Density-matrix conditions for the dianion of butalene in the Hubbard model

The neutral parent is C₆H₄, with the SMILES C1=CC2=C1C=C2. Its six carbons, numbered in that order, have one π orbital each, and the seven bonds are 1–2–3–4–5–6, 1–4 and 3–6. The Hamiltonian is H = −t Σ hᵢⱼ + U Σ nᵢ↑nᵢ↓, where hᵢⱼ = Σσ (c†ᵢσ cⱼσ + h.c.) hops along a bond. Here t = 1 and U = 4, so energies are in units of t.

We bound E₀, the lowest energy of this finite lattice model with eight π electrons and any spin, by minimizing ⟨H⟩ under conditions that every two-electron density matrix obeys. The dual solutions are verified in interval arithmetic.

Bounds are rounded outwards (lower ones down, upper ones up). Gaps, gains and their percentages come from the printed numbers.

The Hückel levels are ±2.414, ±1 and ±0.414, so eight free electrons close a shell below a gap of 0.586. The best determinant found, which breaks spin symmetry with |n↑ − n↓| up to 0.54, gives E₀ ≤ 3.464 and a numerical eigenvector of spin 0 over 225 determinants gives E₀ ≤ 2.825, a correlation energy of 0.639.

Averaged over spin rotations and the four permutations of the atoms that preserve H, the one- and two-electron density matrices have 117 distinct entries, which fix ⟨H⟩ and are tied by ⟨Σnᵢ⟩ = 8 and ⟨c†c(Σnᵢ − 8)⟩ = 0. Condition D asks for ⟨A†A⟩ ≥ 0 for every combination A of products cc, which gives blocks of 21 singlet and 15 triplet pairs. Alone, it lets all 28 electron pairs take the ground state of two electrons with the one-body terms divided by 7. That energy is at least −0.5764 for a singlet and −0.4878 for a triplet, so E₀ ≥ 28×(−0.5764) = −16.1392. This puts 6.81 electrons in one orbital.

Q does the same for c†c†, and G for c†c less a constant, with 36 charge and 36 spin operators. T1 and T2 ask for ⟨A†A + AA†⟩ ≥ 0 with A made of ccc or of c†cc, in which three-electron terms cancel; T2 has 216 spin-½ and 90 spin-3/2 operators. Symmetry splits the blocks further.

conditions | largest block | seconds | E₀ ≥ | gap/correlation energy
DQ | 8 | 0.1 | 2.196 | 98%
DG | 10 | 0.2 | 1.849 | 153%
DQG | 10 | 0.2 | 2.653 | 27%
DQG + T1 | 18 | 0.4 | 2.727 | 15%
DQG + T2 terms within a bond | 14 | 0.3 | 2.653 | 27%
DQG + T2 terms on any two atoms | 26 | 0.4 | 2.684 | 22%
DQG + T1 + T2 | 56 | 1.6 | 2.801 | 3.8%

The optima found violate the missing conditions by these lowest eigenvalues, for A with a unit vector of coefficients over distinct products of spin orbitals.

optimum | Q (singlet, triplet) | G (charge, spin) | T1 (spin ½, 3/2) | T2 (spin ½, 3/2)
D | −2.6, −2.6 | −4.5, −20 | −2.9, −2.9 | −20, −20
DQ | imposed | −0.12, −0.16 | −0.077, −0.048 | −0.21, −0.20
DG | −0.21, −0.058 | imposed | −0.17, −0.031 | −0.23, −0.087
DQG | imposed | imposed | −0.028, −0.00056 | −0.059, −0.021
DQG + T1 | imposed | imposed | imposed | −0.018, −0.022

A most violated T2 operator at the DQG optimum has 3%, 44% and 53% of its weight on one, two and three atoms. Of the 0.148 that T1 and T2 gain together, T1 alone brings 50% and T2 within bonds 0%. Taking one block out of DQG lowers its unrounded bound by 0.654 for Q's singlets, 0.189 for G's spin block, 0.029 for G's charge block, 0.023 for Q's triplets and 0.019 for D's singlets, and by under 0.001 for D's triplets. Some of the uncertified optimal moments compare with the symmetry-averaged trial state's as follows.

moment | DQ | DQG | all five | trial state
⟨n₁⟩ | 1.294 | 1.304 | 1.280 | 1.273
⟨n₃⟩ | 1.411 | 1.392 | 1.439 | 1.454
⟨n₁↑n₁↓⟩ | 0.311 | 0.331 | 0.318 | 0.314
⟨n₃↑n₃↓⟩ | 0.420 | 0.415 | 0.469 | 0.486
⟨h₁₂⟩ | 1.191 | 1.045 | 1.122 | 1.156
⟨h₁₄⟩ | 0.692 | 0.753 | 0.717 | 0.703
⟨h₃₄⟩ | 0.988 | 0.852 | 0.931 | 0.965
⟨S₁·S₂⟩ | −0.361 | −0.223 | −0.292 | −0.314
⟨S₁·S₄⟩ | −0.075 | −0.073 | −0.047 | −0.039
⟨S₃·S₄⟩ | −0.209 | −0.120 | −0.128 | −0.135
natural occupation 3 | 1.910 | 1.907 | 1.889 | 1.885
natural occupation 4 | 1.821 | 1.607 | 1.733 | 1.780
natural occupation 5 | 0.297 | 0.473 | 0.325 | 0.262
natural occupation 6 | 0.090 | 0.132 | 0.129 | 0.129

As U varies, the first three rungs give these lower bounds.

U | best determinant | trial spin | E₀ ≤ | DQ | DG | DQG | last gap/correlation energy
−4 | −18.334 | 0 | −19.222 | −33.436 | −19.491 | −19.329 | 12%
1 | −4.1433 | 0 | −4.2285 | −4.335 | −4.279 | −4.2356 | 8.3%
2 | −1.479 | 0 | −1.776 | −2.067 | −2.019 | −1.815 | 13%
4 | 3.464 | 0 | 2.825 | 2.196 | 1.849 | 2.653 | 27%
8 | 12.429 | 0 | 11.420 | 10.387 | 8.395 | 11.005 | 41%
16 | 28.586 | 0 | 27.848 | 26.504 | 20.020 | 27.230 | 84%